Lower bounds from spin-reflection positivity for a C₁₂H₁₂ hydrocarbon with one square in the Pariser–Parr–Pople model

The molecule is C₁₂H₁₂, with the SMILES C=CC=CC(=C)C1=CC(C=C)=C1. Its 12 carbons, numbered in that order, have one π orbital each, and the 12 bonds are 1–2–3–4–5–6, 7–8–9–10–11, 5–7, 7–12 and 9–12. The Hamiltonian is H = −Σ tᵢⱼhᵢⱼ + U Σ nᵢ↑nᵢ↓ + Σ Vᵢⱼ(nᵢ − 1)(nⱼ − 1), where hᵢⱼ = Σσ (c†ᵢσ cⱼσ + h.c.) hops along a bond. The hopping tᵢⱼ is 2.6 eV on 1–2, 3–4, 5–6 and 10–11, 2.2 eV on 2–3, 4–5, 5–7 and 9–10, and 2.4 eV on the other bonds, with U = 11.26 eV. The geometry is idealized as flat, with bonds of 1.4 Å, regular rings, radial bonds from the rings and 120° angles in the chains; 1–2–3–4, 2–3–4–5, 3–4–5–7, 4–5–7–8 and 12–9–10–11 are trans. The last sum has each pair of atoms once. At r Å apart, Vᵢⱼ is Ohno's form U/√(1 + (Ur/14.4)²) rounded to 0.01 eV, which at the shortest distances gives 7.59 eV at 1.40 Å, 6.11 eV at 1.98 Å and 5.25 eV at 2.425 Å.

E(M) is the lowest energy of this finite lattice model with 12 π electrons and Sᶻ = M, that is, with total spin at least M. We certify these energies and the spin gap.

Bounds are rounded outwards (lower ones down, upper ones up), unless marked ≈. Differences and percentages come from the printed numbers, and errors marked < are rounded up.

Atoms 1, 3, 5, 8, 10 and 12 form one sublattice, against six in the other, and we start from half the difference, M = 0. Exchange particles and holes for the down spins, with a sign on one sublattice. A state becomes a 924×924 matrix W, indexed by the occupations a of six up electrons and b of six down holes. H acts as L(W) = TW + WT + D∘W, where T is the spinless hopping, ∘ multiplies entries, and D(a, b) = ½Σᵢⱼ Vᵢⱼ(aᵢ − bᵢ)(aⱼ − bⱼ) with Vᵢᵢ = 11.26 eV. Moving one electron from atom 1 to 2 costs D = 11.26 − 7.59 = 3.67 eV. The matrix V has no eigenvalue below 1.71 eV, so the cross term −a·Vb is minus a Gram matrix.

Replacing a Hermitian W by |W| can't raise that term and changes no other, so some lowest state has W₀ ⪰ 0 (Lieb). If W ≻ 0 and L(W) ⪰ eW, then E(0) tr(W₀W) = tr(W₀L(W)) ≥ e tr(W₀W). This matrix form of Barta's bound needs only 924×924 factorizations for 853,776 amplitudes. The Hückel levels are ±5.526, ±4.345, ±3.406, ±2.556, ±1.375 and 0 (twice) eV. W = 1 has L(W) = 2T, so the lowest six give e ≈ 2×(−17.208) = −34.416 eV. The best determinant found gives −23.33958 eV and a converged Lanczos vector −24.89700 eV. Errors below are measured from the latter, as shares of the correlation energy between the two, 1.55742 eV.

The matrix exp(−βT) is a projected spin-density-wave state, and multiplying its entries by exp(−gD), a Jastrow factor, keeps it positive (β and g are in 1/eV). With tr W² = 1 and δ = 10⁻⁷ added to the diagonal, the largest e and the Rayleigh quotient bracket E(0) (a dash is below −100):

β | g = 0 | g = 0.02 | g = 0.05 | g = 0.07 | g = 0.1
0.3 | [−34.8, −22.4] | [−27.4, −22.2] | [−26.6, −21.6] | [−26.9, −21.0] | [−27.5, −20.0]
0.5 | [–, −23.4] | [−72, −23.7] | [−28.6, −23.92] | [−25.74, −23.8] | [−26.4, −23.3]
0.7 | [–, −23.2] | [–, −23.8] | [−44, −24.33] | [−28.1, −24.43] | [−26.5, −24.28]
1.5 | [–, −22.6] | [–, −23.4] | [−71, −24.30] | [−51, −24.60] | [−39, −24.70]
3 | [–, −22.5] | [–, −23.3] | [−86, −24.24] | [−65, −24.56] | [−50, −24.69]
10 | [–, −22.4] | [–, −23.3] | [–, −24.23] | [–, −24.55] | [−85, −24.69]

The best lower bound here, at β = 0.5 and g = 0.07, errs by 54%, and the best upper bound, at β = 1.5 and g = 0.1, by 13%. The latter state's own lower bound is worse than that of W = 1. Lanczos vectors grown from W = 1 needn't be positive, so δ is tuned for their lower bounds.

steps | least eigenvalue of W | δ | E(0) ≥ | error | E(0) ≤ | error
4 | −0.03 | 0.1 | −29.51 | 296% | −19.883 | 322%
8 | −0.01 | 0.1 | −26.56 | 107% | −24.217 | 44%
12 | −0.01 | 0.1 | −28.18 | 211% | −24.829 | 4.4%
16 | −8×10⁻⁴ | 0.01 | −27.88 | 192% | −24.8927 | 0.28%
24 | −5×10⁻⁵ | 3×10⁻⁴ | −25.91 | 65% | −24.89697 | 0.0019%
32 | −5×10⁻⁶ | 10⁻⁴ | −25.15 | 16% | −24.89700 | <0.0007%

After 106 Lanczos steps, W's eigenvalues begin 0.651, 0.649, 0.140, 0.140 and 0.124, and 48 of the 924 are below 10⁻⁷. With δ = 10⁻⁹ it proves −24.89701 ≤ E(0) ≤ −24.89700 eV, in 12 s. Other sectors go the same way.

M | size of W | free electrons | E(M) ≥ | E(M) ≤ | E(M) − E(M − 1)
0 | 924 | −34.416 | −24.8971 | −24.8970 | –
1 | 792 | −34.416 | −24.5963 | −24.5962 | [0.3007, 0.3009]
2 | 495 | −31.666 | −22.3649 | −22.3648 | [2.2313, 2.2315]
3 | 220 | −26.554 | −18.5164 | −18.5163 | [3.8484, 3.8486]
4 | 66 | −19.742 | −13.6527 | −13.6526 | [4.8636, 4.8638]
5 | 12 | −11.052 | −7.7070 | −7.7069 | [5.9456, 5.9458]
6 | 1 | 0.000 | 0.0000 | 0.0000 | [7.7069, 7.7070]

So the ground state is a singlet, and the lowest state of higher spin is 0.3007 to 0.3009 eV above it, against 0.000 eV for free electrons.